Order of two Bloch levels at M in a square lattice with plane group p4mm

A particle in the infinite continuum has H = −∇² + V, with

V = 0.8 C₁ + 0.8 C₂ + 0.3 C₃ − C₄
C₁ = cos x + cos y
C₂ = cos x cos y
C₃ = cos 2x + cos 2y
C₄ = cos 2x cos 2y

Lengths are in units of a/2π and energies of (2πħ/a)²/2m, for a square of side a. Reciprocal vectors G = (h, j) have integer entries, and |G|² = h² + j².

At Bloch vector k = (1/2, 1/2), sector A is even under (x, y) → (−y, −x), and odd under (−x, y). Sector B is even under (−x, y), and odd under (x, −y). Bound their lowest levels, E_A and E_B, and Δ = E_B − E_A.

Bounds are rounded outwards (lower ones down, upper ones up). Percentages, and bounds on Δ for this V, come from the printed numbers.

Term by term V ≥ −(0.8×2 + 0.8×1 + 0.3×2 + 1×1) = −4, and subdividing the cell proves V ≥ v = −1.71.

Sector A has symmetrized waves of kinetic energy 0.5, 2.5, 4.5, …, of which twelve are needed.

function | kinetic energy t | mean square
f₁ = sin(x/2) sin(y/2) | 0.5 | 1/4
f₂ = sin(3x/2) sin(y/2) + sin(x/2) sin(3y/2) | 2.5 | 1/2
f₃ = sin(3x/2) sin(3y/2) | 4.5 | 1/4
f₄ = sin(5x/2) sin(y/2) + sin(x/2) sin(5y/2) | 6.5 | 1/2
f₅ = sin(5x/2) sin(3y/2) + sin(3x/2) sin(5y/2) | 8.5 | 1/2
f₆ = sin(7x/2) sin(y/2) + sin(x/2) sin(7y/2) | 12.5 | 1/2
f₇ = sin(5x/2) sin(5y/2) | 12.5 | 1/4
f₈ = sin(7x/2) sin(3y/2) + sin(3x/2) sin(7y/2) | 14.5 | 1/2
f₉ = sin(7x/2) sin(5y/2) + sin(5x/2) sin(7y/2) | 18.5 | 1/2
f₁₀ = sin(9x/2) sin(y/2) + sin(x/2) sin(9y/2) | 20.5 | 1/2
f₁₁ = sin(9x/2) sin(3y/2) + sin(3x/2) sin(9y/2) | 22.5 | 1/2
f₁₂ = sin(9x/2) sin(7y/2) + sin(7x/2) sin(9y/2) | 32.5 | 1/2

C₁f₁ = −f₁ + (1/2) f₂
C₂f₁ = (1/4) f₁ − (1/4) f₂ + (1/4) f₃
C₃f₁ = −(1/2) f₂ + (1/2) f₄
C₄f₁ = (1/4) f₃ − (1/4) f₅ + (1/4) f₇
Vf₁ = −0.6 f₁ + 0.05 f₂ − 0.05 f₃ + 0.15 f₄ + 0.25 f₅ − 0.25 f₇
C₁f₅ = f₃ + (1/2) f₄ + f₇ + (1/2) f₈
C₂f₅ = (1/4) f₂ + (1/4) f₅ + (1/4) f₆ + (1/4) f₉
C₃f₅ = (1/2) f₂ − (1/2) f₄ + (1/2) f₉ + (1/2) f₁₁
C₄f₅ = −(1/2) f₁ + (1/4) f₆ − (1/4) f₁₀ + (1/4) f₁₂
Vf₅ = 0.5 f₁ + 0.35 f₂ + 0.8 f₃ + 0.25 f₄ + 0.2 f₅ − 0.05 f₆ + 0.8 f₇ + 0.4 f₈ + 0.35 f₉ + 0.25 f₁₀ + 0.15 f₁₁ − 0.25 f₁₂

So f₁ has energy θ = 0.5 − 0.6 = −0.1, and squared couplings (after normalization) w₂ = 0.05²×2 = 0.005, w₃ = 0.05² = 0.0025, w₄ = 0.15²×2 = 0.045, w₅ = 0.25²×2 = 0.125 and w₇ = 0.25² = 0.0625. Orthogonal to f₁ and f₅, H ≥ t + v ≥ 2.5 − 1.71 = 0.79. So E = −0.1346 is a lower bound if the Schur complement of H − E on f₁ and f₅ is nonnegative. Each other function lowers that by at most the product of its couplings over t + v − E, which leaves 1/4 × [[a, b], [b, c]], with
a = 0.0346 − 0.005/0.9246 − 0.0025/2.9246 − 0.045/4.9246 − 0.0625/10.9246 ≥ 0.01347
c = 17.6692 − 0.245/0.9246 − 0.64/2.9246 − 0.125/4.9246 − 0.645/10.9246 − 0.32/12.9246 − 0.245/16.9246 − 0.125/18.9246 − 0.045/20.9246 − 0.125/30.9246 ≥ 17.04893
|b| = |0.5 − 0.035/0.9246 + 0.04/2.9246 − 0.075/4.9246 + 0.2/10.9246| ≤ 0.47891
As a > 0 and ac ≥ b², E_A ≥ −0.1346. From above, f₁ + u f₅ has energy (−0.1 + u + 17.4 u²)/(1 + 2 u²), and u = −0.028 gives E_A ≤ −0.1141.

Sector B starts at t = 0.5, 2.5, 2.5, …, of which twelve are needed.

function | t | mean square
g₁ = cos(x/2) sin(y/2) | 0.5 | 1/4
g₂ = cos(3x/2) sin(y/2) | 2.5 | 1/4
g₃ = cos(x/2) sin(3y/2) | 2.5 | 1/4
g₄ = cos(3x/2) sin(3y/2) | 4.5 | 1/4
g₅ = cos(5x/2) sin(y/2) | 6.5 | 1/4
g₆ = cos(x/2) sin(5y/2) | 6.5 | 1/4
g₇ = cos(5x/2) sin(3y/2) | 8.5 | 1/4
g₈ = cos(3x/2) sin(5y/2) | 8.5 | 1/4
g₉ = cos(5x/2) sin(5y/2) | 12.5 | 1/4
g₁₀ = cos(x/2) sin(7y/2) | 12.5 | 1/4
g₁₁ = cos(3x/2) sin(7y/2) | 14.5 | 1/4
g₁₂ = cos(5x/2) sin(7y/2) | 18.5 | 1/4

C₁g₁ = (1/2) g₂ + (1/2) g₃
C₂g₁ = −(1/4) g₁ − (1/4) g₂ + (1/4) g₃ + (1/4) g₄
C₃g₁ = (1/2) g₂ − (1/2) g₃ + (1/2) g₅ + (1/2) g₆
C₄g₁ = −(1/4) g₄ − (1/4) g₇ + (1/4) g₈ + (1/4) g₉
Vg₁ = −0.2 g₁ + 0.35 g₂ + 0.45 g₃ + 0.45 g₄ + 0.15 g₅ + 0.15 g₆ + 0.25 g₇ − 0.25 g₈ − 0.25 g₉
C₁g₃ = (1/2) g₁ + (1/2) g₃ + (1/2) g₄ + (1/2) g₆
C₂g₃ = (1/4) g₁ + (1/4) g₂ + (1/4) g₆ + (1/4) g₈
C₃g₃ = −(1/2) g₁ + (1/2) g₄ + (1/2) g₇ + (1/2) g₁₀
C₄g₃ = −(1/4) g₂ − (1/4) g₅ + (1/4) g₁₁ + (1/4) g₁₂
Vg₃ = 0.45 g₁ + 0.45 g₂ + 0.4 g₃ + 0.55 g₄ + 0.25 g₅ + 0.6 g₆ + 0.15 g₇ + 0.2 g₈ + 0.15 g₁₀ − 0.25 g₁₁ − 0.25 g₁₂

Here θ = 0.5 − 0.2 = 0.3, and w₂ = 0.35² = 0.1225, w₃ = 0.45² = 0.2025, w₄ = 0.45² = 0.2025, w₅ = 0.15² = 0.0225, w₆ = 0.15² = 0.0225, w₇ = 0.25² = 0.0625, w₈ = 0.25² = 0.0625 and w₉ = 0.25² = 0.0625. Keeping g₁ and g₃, with E = 0.025 below 2.5 − 1.71:
a = 0.275 − 0.1225/0.765 − 0.2025/2.765 − 0.045/4.765 − 0.125/6.765 − 0.0625/10.765 ≥ 0.0079
c = 2.875 − 0.2025/0.765 − 0.3025/2.765 − 0.4225/4.765 − 0.0625/6.765 − 0.0225/10.765 − 0.0625/12.765 − 0.0625/16.765 ≥ 2.3922
|b| = |0.45 − 0.1575/0.765 − 0.2475/2.765 − 0.1275/4.765 + 0.0125/6.765| ≤ 0.1297
As a > 0 and ac ≥ b², E_B ≥ 0.025. From above, g₁ + u g₃ has energy (0.3 + 0.9 u + 2.9 u²)/(1 + u²), and u = −0.17 gives E_B ≤ 0.225.

So far 0.1391 ≤ Δ ≤ 0.3596, which already puts A lower. Now let P project on a sector's n functions of least kinetic energy, listed above or not. Ritz's upper bound ignores the rest. Schur's lower bound keeps the couplings to them, but lowers V to −1.71 among them. Aronszajn's lowers W = V + 1.71 ≥ 0 to WP(PWP)⁻¹PW, and also bounds the second level, which Temple's inequality needs.

sector | n | Ritz (upper) | Schur | Aronszajn | Temple | (upper − best lower)/splitting | time
A | 1 | −0.100 | −0.140 | −0.138 | −0.367 | 14% | 3 ms
A | 3 | −0.103 | −0.136 | −0.134 | −0.213 | 12% | 3 ms
A | 7 | −0.129546 | −0.129623 | −0.129622 | −0.130220 | 0.029% | 3 ms
A | 16 | −0.12961542 | −0.12961630 | −0.12961629 | −0.12963182 | 0.00033% | 3 ms
B | 1 | 0.30 | −0.15 | −0.07 | −1.26 | 141% | 3 ms
B | 3 | 0.185 | 0.112 | 0.118 | −0.009 | 25% | 3 ms
B | 8 | 0.1397 | 0.1325 | 0.1327 | 0.0944 | 2.7% | 4 ms
B | 19 | 0.133483 | 0.133451 | 0.133452 | 0.133038 | 0.012% | 4 ms
B | 43 | 0.13345368 | 0.13345367 | 0.13345367 | 0.13345362 | 3.8×10⁻⁶% | 6 ms

Hence 0.26306909 ≤ Δ ≤ 0.26306997, and A is lower. Among all the levels at this k (uncertified), E_A is band 1 and E_B is shared by bands 2 and 3.

First-order perturbation theory gives Δ = 0.4. Second order gives −0.1 − 0.005/2 − 0.0025/4 − 0.045/6 − 0.125/8 − 0.0625/12 ≈ −0.13146 for A, which is provably too low, by about 0.70% of |Δ|. For B it gives 0.3 − 0.325/2 − 0.2025/4 − 0.045/6 − 0.125/8 − 0.0625/12 ≈ 0.05854, which is provably too low, by about 28% of |Δ|.

By Hellmann–Feynman, ⟨C⟩ is a level's slope in that term's amplitude. The means in the converged states are uncertified, and the last column is proved.

term | mean in f₁ | in state A | in g₁ | in state B | Δ without the term
C₁ | −1 | −1.03 | 0 | −0.23 | [−0.305, −0.304]
C₂ | 1/4 | 0.27 | −1/4 | −0.26 | [0.682, 0.683]
C₃ | 0 | −0.02 | 0 | −0.06 | [0.269, 0.270]
C₄ | 0 | 0.05 | 0 | 0.07 | [0.284, 0.285]

Removing C₁ reverses the order.